A lower bound from overlapping impurity models for a 15-site piece of the square lattice in the Hubbard model

The sites, with one orbital each, lie on a square grid:

 1   2   3
 4   5   6
     7   8   9
    10  11  12  13
            14  15

The 20 nearest-neighbour bonds are 1–2–3, 4–5–6, 7–8–9, 10–11–12–13, 14–15, 1–4, 2–5, 3–6, 5–7, 6–8, 7–10, 8–11, 9–12, 12–14 and 13–15. The Hamiltonian is H = −t Σ hᵢⱼ + U Σ nᵢ↑nᵢ↓, where hᵢⱼ = Σσ (c†ᵢσ cⱼσ + h.c.) hops along a bond. Here t = 1 and U = 4, so energies are in units of t.

We bound E₀, the lowest energy of this finite lattice model with 15 electrons, by writing H as small impurity models plus free electrons.

Bounds are rounded outwards (lower ones down, upper ones up). Gaps and their percentages come from the printed numbers.

The one-electron levels are ±2.936, ±2.398, ±1.792, ±1.124, ±0.876, ±0.624 and 0 (three times), so 15 free electrons leave an open shell, with three in the three orbitals at 0. The best determinant found gives −8.495 and a matrix-product state of bond dimension 320 gives E₀ ≤ −9.663. The difference, 1.168, serves as the correlation energy.

Let P be the spin-summed density matrix of free electrons at a temperature τ. For τ = 0.7, the best of seven tried for single sites, the chemical potential is 0.00 and the occupations, each rounded from its full value, are 1.97, 1.94, 1.86, 1.67, 1.55, 1.42, 1.00 (×3), 0.58, 0.45, 0.33, 0.14, 0.06 and 0.03. In P, site i is tied to just one other orbital, its bath fᵢ ∝ Σ Pᵢⱼcⱼ over j ≠ i. Since 4n↑n↓ = 2(n − 1)² + 2(n − 1), we take from H, for each site, the two-orbital piece 2(nᵢ − 1)² − vΣσ(c†ᵢσfᵢσ + h.c.), with fᵢ normalized. What remains has no interaction, and the lowest energies of all the parts add up to a lower bound, although the fᵢ overlap. A piece's lowest energy is 1 − √(1 + 4v²). Below, fᵢ is row i of 100P, rounded and without its smallest entries, for the first of the equivalent sites; v is tuned; and the slack is the piece's mean in the symmetry-averaged trial state less its bound.

sites | fᵢ ∝ | v | energy ≥ | slack
1 | 47c₄ + 43c₂ − 12c₆ − 7c₇ + 3c₁₁ + 2c₉ | 0.55 | −0.4867 | 0.123
2 | 45c₃ + 43c₁ + 32c₅ − 9c₈ + 2c₁₂ | 0.45 | −0.3454 | 0.148
3 | 45c₂ + 45c₆ − 13c₄ − 11c₇ − 3c₉ | 0.49 | −0.4002 | 0.108
4 | 47c₁ + 41c₅ − 13c₃ − 5c₈ − 3c₁₀ | 0.49 | −0.4002 | 0.119
5 | 41c₄ + 39c₇ + 34c₆ + 32c₂ − 9c₁₁ − 5c₉ + 2c₁₃ + 2c₁₄ | 0.6 | −0.5621 | 0.190
6 | 45c₃ + 39c₈ + 34c₅ − 12c₁ − 11c₁₀ − 5c₁₂ + 2c₁₅ | 0.56 | −0.5015 | 0.158
7 | 45c₁₀ + 39c₅ + 34c₈ − 11c₃ − 10c₁₂ − 7c₁ + 3c₁₅ | 0.55 | −0.4867 | 0.160
8 | 42c₉ + 39c₆ + 34c₇ + 33c₁₁ − 9c₂ − 6c₁₃ − 6c₁₄ − 5c₄ | 0.61 | −0.5775 | 0.188
9 | 42c₈ + 41c₁₂ − 12c₁₀ − 9c₁₅ − 5c₅ − 3c₃ + 2c₁ | 0.47 | −0.3725 | 0.129
10 | 45c₇ + 45c₁₁ − 12c₉ − 11c₆ − 3c₄ − 2c₁₃ − 2c₁₄ | 0.5 | −0.4143 | 0.110
11 | 45c₁₀ + 37c₁₂ + 33c₈ − 9c₅ − 8c₁₅ + 3c₁ | 0.48 | −0.3863 | 0.155
12 | 41c₉ + 38c₁₃ + 38c₁₄ + 37c₁₁ − 10c₇ − 5c₆ + 2c₂ | 0.66 | −0.6561 | 0.189
13, 14 | 46c₁₅ + 38c₁₂ − 6c₈ + 2c₅ − 2c₁₀ | 0.46 | −0.3589 | 0.144
15 | 46c₁₃ + 46c₁₄ − 9c₉ − 8c₁₁ + 3c₇ + 2c₆ | 0.52 | −0.4428 | 0.117

The 15 pieces add up to at least −6.7501. H's one-body matrix less theirs has eigenvalues e = ±1.4316, ±0.9627, ±0.4767, ±0.0919, ±0.0093, ±0.0013, ±0.0001 and 0, and the remainder is Σ e(n − 1) over those orbitals. With 15 electrons Σ e(n − 1) is at least −5.948, so E₀ ≥ −5.948 − 6.7501 = −12.6981. The 15 pieces' slacks add up to 2.182, which is 72% of the 3.0351 between this and the upper bound.

With P unrounded, τ sets how far the baths reach. A piece can also be a bond with its baths (orthogonalized to it and each other), any one-body terms and tuned shares of U. Each bound is found and verified in about 0.2 s for sites and 1.5 s for bonds, and gaps are shares of the correlation energy.

τ | neighbours' share of Σ Pᵢⱼ², i ≠ j | E₀ ≥ from 15 sites | gap | E₀ ≥ from 20 bonds | gap
0.1 | 85% | −13.555 | 333% | −12.121 | 210%
0.2 | 86% | −13.432 | 323% | −12.023 | 202%
0.3 | 88% | −13.200 | 303% | −11.816 | 184%
0.5 | 93% | −12.813 | 270% | −11.398 | 149%
0.7 | 96% | −12.665 | 257% | −11.124 | 125%
1 | 98% | −12.707 | 261% | −10.919 | 108%
2 | 99.8% | −13.098 | 294% | −11.064 | 120%

Without baths, the bounds and gaps are −19.499 (842%) for sites, −17.020 (630%) for bonds and −14.601 (423%) for triples. At best, −10.919 ≤ E₀ ≤ −9.663. At other U, the best of those temperatures give:

U | best determinant | E₀ ≤ | τ | E₀ ≥ from sites | gap | τ | E₀ ≥ from bonds | gap
0.5 | −17.7435 | −17.7721 | 0.1 | −18.4001 | 2196% | 0.3 | −18.1687 | 1387%
1 | −16.021 | −16.239 | 0.2 | −17.352 | 511% | 0.5 | −16.904 | 305%
2 | −12.821 | −13.534 | 0.3 | −15.521 | 279% | 0.7 | −14.567 | 145%
8 | −4.773 | −5.819 | 2 | −8.726 | 278% | 2 | −6.801 | 94%